Six quantum particles joined as a network of 7 bonds: bounds from springs

Six distinguishable particles of mass 1 move in the three-dimensional continuum at zero total momentum. They are bonded along 12, 23, 25, 26, 34, 35, 36, and H = Σpᵢ²/2mᵢ + Σ_bonds v(r), with ħ = 1. Bound the ground-state energy E for v = −1/r and v = r⁴.

Bounds are rounded outwards (lower ones down, upper ones up), and the constants in their formulas in the safe direction. Percentages come from the printed numbers.

If the kinetic energy is at least Σap², with each p conjugate to its bond, then E is at least the sum of the lowest levels e(a) of ap² + v. The naive split divides each particle's 1/2m equally among its bonds. Any springs kr²/2 on the bonds give a split that wastes nothing: if their ground state has ⟨r²⟩ = (3/2)D on a bond, then a = kD²/2 and p = Σₗ⟨rₗ·r⟩pₗ/⟨r²⟩ (optimized Hall–Post). In the tables D, a and e are rounded down in turn, and sums count each bond of a row. For k = 1 the normal modes' z = ω² solve (z − 2)(z² − 6z + 4)(z² − 6z + 6) = 0, and are 0.764, 1.27, 2, 4.73, 5.24, so Σω = ΣD ≈ 7.88.
bonds | naive a | D | a
12, 34 | 1/2 + 1/8 = 5/8 | 1.30634 | 0.85326
23 | 1/8 + 1/8 = 1/4 | 0.94868 | 0.44999
25, 26, 35, 36 | 1/8 + 1/4 = 3/8 | 1.07912 | 0.58224

For v = −1/r, scaling gives e(a) = −0.25/a. The best springs obey k ∝ 1/D^(3/2), solved by iteration (0.05 s) and rounded.
bond | naive e | e at k = 1 | tuned k | D | a | e
12 (×2) | −0.4000 | −0.2930 | 0.31 | 2.2618 | 0.7929 | −0.3153
23 | −1.0000 | −0.5556 | 1 | 1.0335 | 0.5340 | −0.4682
25 (×4) | −0.6667 | −0.4294 | 0.78 | 1.2176 | 0.5781 | −0.4325
Summing over bonds gives E ≥ −4.4668 (naive), −2.8592 (k = 1) and −2.8288 (tuned k). Parabolas α + 0.0722 kr²/2 that touch v lie above it, so envelope theory gives Σα + (3/2)Σω ≤ −3.7698 + 9.3524 × √0.0722, and E ≤ −1.2568. A Gaussian with variances sD has ⟨H⟩ ≤ 2.3381/s − 4.7381/√s, so E ≤ −2.4004 at s = 0.974. Write it as exp(−ρ²/4s). Any function of this hyperradius ρ sees at most −0.62350∇² − 17.414/ρ in 15 dimensions, the operator that reproduces those terms, so E ≤ −2.4814. A sum of 50 Gaussians reaches −2.6670 (12 s).
Thus −2.8288 ≤ E ≤ −2.6670. Relative to the best upper bound, the three splits fall short by 67%, 7.2% and 6.1%, and the envelope misses by 53%. Tuning the springs closes 16% of the gap left at k = 1.

For v = r⁴, scaling gives e(a) ≥ 3.79967 a^(2/3). The best springs obey k ∝ D, solved by iteration (0.05 s) and rounded.
bond | naive e | e at k = 1 | tuned k | D | a | e
12 (×2) | 2.777 | 3.4182 | 1 | 1.31375 | 0.86296 | 3.4440
23 | 1.507 | 2.2312 | 0.79 | 1.03172 | 0.42045 | 2.1324
25 (×4) | 1.975 | 2.6493 | 0.88 | 1.15448 | 0.58644 | 2.6621
Summing over bonds gives E ≥ 14.961 (naive), 19.6648 (k = 1) and 19.6688 (tuned k). Parabolas α + 3.96 kr²/2 that touch v lie below it, so envelope theory gives Σα + (3/2)Σω ≥ −5.608 + 11.259 × √3.96, and E ≥ 16.797. A Gaussian with variances sD has ⟨H⟩ ≤ 2.8149/s + 147.72 s², so E ≤ 19.917 at s = 0.212. Functions of its hyperradius see at most −0.75064∇² + 0.57930 ρ⁴ in 15 dimensions, so E ≤ 19.841. A sum of 50 Gaussians reaches 19.728 (1.9 s).
Thus 19.6688 ≤ E ≤ 19.728. Relative to the best upper bound, the three splits fall short by 24%, 0.32% and 0.30%, and the envelope misses by 15%. Tuning the springs closes 6% of the gap left at k = 1.